Making a bootstrap see the offset charge of a circuit of four Josephson junctions on three islands

Superconducting islands 1, 2 and 3 and the ground, 0, are joined by the junctions 1–2, 1–3, 2–0 and 2–3 (flux phase π). A junction of the default area, 1, has capacitance C and Josephson energy 0.25, in units of e²/2C. A further capacitance C joins each of 1–0, 2–0 and 3–0. H = 4(n − g)ᵀc⁻¹(n − g) + V, where c is the capacitance matrix in units of C, nⱼ = −i ∂/∂φⱼ counts Cooper pairs, with no cut-off, the offset charges are g = (0.5, 0.75, 0.5), and
  V = −0.25 cos φ₂ − 0.25 cos(φ₁ − φ₃) − 0.25 cos(φ₁ − φ₂) + 0.25 cos(φ₂ − φ₃).
Bound the ground energy E₀.

Bounds, including those on the charging energy, ε and the shift, are rounded outwards (lower ones down, upper ones up). Gaps and percentages come from the printed numbers.

Here c = [3, −1, −1; −1, 4, −1; −1, −1, 3], so the charging energy at g = 0 is (11n₁² + 8n₁n₂ + 10n₁n₃ + 8n₂² + 8n₂n₃ + 11n₃²)/6. With the offsets it is (22n₁² + 16n₁n₂ + 20n₁n₃ + 16n₂² + 16n₂n₃ + 22n₃² − 44n₁ − 40n₂ − 44n₃ + 37)/12. With uⱼ = exp(iφⱼ), n − g has the same commutators as n, so squares alone can't prove more than the ground energy at g = 0. But charges are integers, which makes each of these products P nonnegative:
  n₁(n₁ − 1), n₂(n₂ − 1), n₃(n₃ − 1), (n₁ + n₂ − 1)(n₁ + n₂ − 2), (n₁ + n₃ − 1)(n₁ + n₃ − 2), (n₂ + n₃ − 1)(n₂ + n₃ − 2), (n₁ − n₃)(n₁ − n₃ − 1), (n₁ − n₂)(n₁ − n₂ + 1), (n₂ − n₃)(n₂ − n₃ − 1), (n₁ + n₂ + n₃ − 1)(n₁ + n₂ + n₃ − 2)

Subtracting
  0.9n₁(n₁ − 1) + 0.2n₂(n₂ − 1) + 0.9n₃(n₃ − 1) + 0.2(n₁ + n₂ + n₃ − 1)(n₁ + n₂ + n₃ − 2)
leaves the charging energy (44n₁² + 56n₁n₂ + 76n₁n₃ + 56n₂² + 56n₂n₃ + 44n₃² − 130n₁ − 152n₂ − 130n₃ + 161)/60, which is at least 0.5142 for all real n. Its offset can only raise the energy, so E₀ ≥ 0.5142 + min ε, where ε is the local energy of any exp F under (11n₁² + 14n₁n₂ + 19n₁n₃ + 14n₂² + 14n₂n₃ + 11n₃²)/15 + V. Take
  F = 0.21 cos φ₂ + 0.46 cos(φ₁ − φ₃) + 0.23 cos(φ₁ − φ₂) − 0.23 cos(φ₂ − φ₃)
  ∂₁F = −0.46 sin(φ₁ − φ₃) − 0.23 sin(φ₁ − φ₂)
  ∂₂F = −0.21 sin φ₂ + 0.23 sin(φ₁ − φ₂) + 0.23 sin(φ₂ − φ₃)
  ∂₃F = 0.46 sin(φ₁ − φ₃) − 0.23 sin(φ₂ − φ₃)
  ε = (−24160 − 6762 cos φ₁ − 16200 cos φ₂ + 6762 cos φ₃ − 37349 cos(φ₁ − φ₃) − 21226 cos(φ₁ − φ₂) + 6174 cos 2φ₂ + 21226 cos(φ₂ − φ₃) + 6762 cos(φ₁ − 2φ₂) − 6762 cos(2φ₂ − φ₃) + 6348 cos(2φ₁ − 2φ₃) + 3174 cos(2φ₁ − φ₂ − φ₃) + 5819 cos(2φ₁ − 2φ₂) − 3174 cos(φ₁ + φ₂ − 2φ₃) − 10051 cos(φ₁ − 2φ₂ + φ₃) + 5819 cos(2φ₂ − 2φ₃))/300000
A sum of squares proves ε ≥ −0.26, so E₀ ≥ 0.2542. On the charge states (0, 0, 1), (0, 1, 1), (0, 2, 1), (1, 0, 0), (1, 1, 0), (1, 2, 0),
  H = [1.25, −0.125, 0, −0.125, 0, 0; −0.125, 7/12, −0.125, 0, −0.125, 0; 0, −0.125, 31/12, 0, 0, −0.125; −0.125, 0, 0, 1.25, −0.125, 0; 0, −0.125, 0, −0.125, 7/12, −0.125; 0, 0, −0.125, 0, −0.125, 31/12],
and the vector (0.18, 1, 0.06, 0.18, 1, 0.06) gives E₀ ≤ 0.429.

Level L imposes ⟨O†O⟩ ≥ 0 on products of up to L of V's exponentials, or up to L − 1 and one charge, and ⟨O†PO⟩ ≥ 0 on products of up to L − 1. The duals are checked exactly. The gap is the distance to the best upper bound, relative to the shift E₀(g) − E₀(0) ≈ 0.481.

L | free moments | lower bound without P | with P | gap | seconds
1 | 38 | −0.13 | 0.28 | 0.28 | 0.06
2 | 340 | −0.06689 | 0.41330 | 0.0019 | 8

A trial state with all |nⱼ| ≤ 9 gives E₀ ≤ 0.41421. At g = 0, the last bound without P and a similar trial state put E₀(0) in [−0.06689, −0.06651], so the shift lies in [0.47981, 0.48110].

kept at level 2 (selected cases) | lower bound | part of the full gain
no P | −0.0669 | 0%
only ⟨P⟩ ≥ 0 | 0.3530 | 87.4%
only single islands' P | 0.3918 | 95.5%
only P = n₁(n₁ − 1) | 0.2143 | 58.6%
only P = n₂(n₂ − 1) | −0.0105 | 11.7%
only P = n₃(n₃ − 1) | 0.2143 | 58.6%
only P = (n₁ + n₂ − 1)(n₁ + n₂ − 2) | −0.0207 | 9.6%
only P = (n₁ + n₃ − 1)(n₁ + n₃ − 2) | −0.0669 | 0%
only P = (n₂ + n₃ − 1)(n₂ + n₃ − 2) | −0.0207 | 9.6%
only P = (n₁ + n₂ + n₃ − 1)(n₁ + n₂ + n₃ − 2) | −0.0085 | 12.2%
everything | 0.4133 | 100%

The last optimum without P has ⟨n⟩ = g, and its least ⟨P⟩ is ⟨n₃(n₃ − 1)⟩ = −0.24, which no integer charge allows.

As the first offset varies, with the products P shifted to follow it:

g₁ | E₀, from level 2 and a trial state
0 | [0.2791, 0.2814]
0.2 | [0.3992, 0.4071]
0.4 | [0.4155, 0.4173]
0.6 | [0.3553, 0.3566]
0.8 | [0.2553, 0.2567]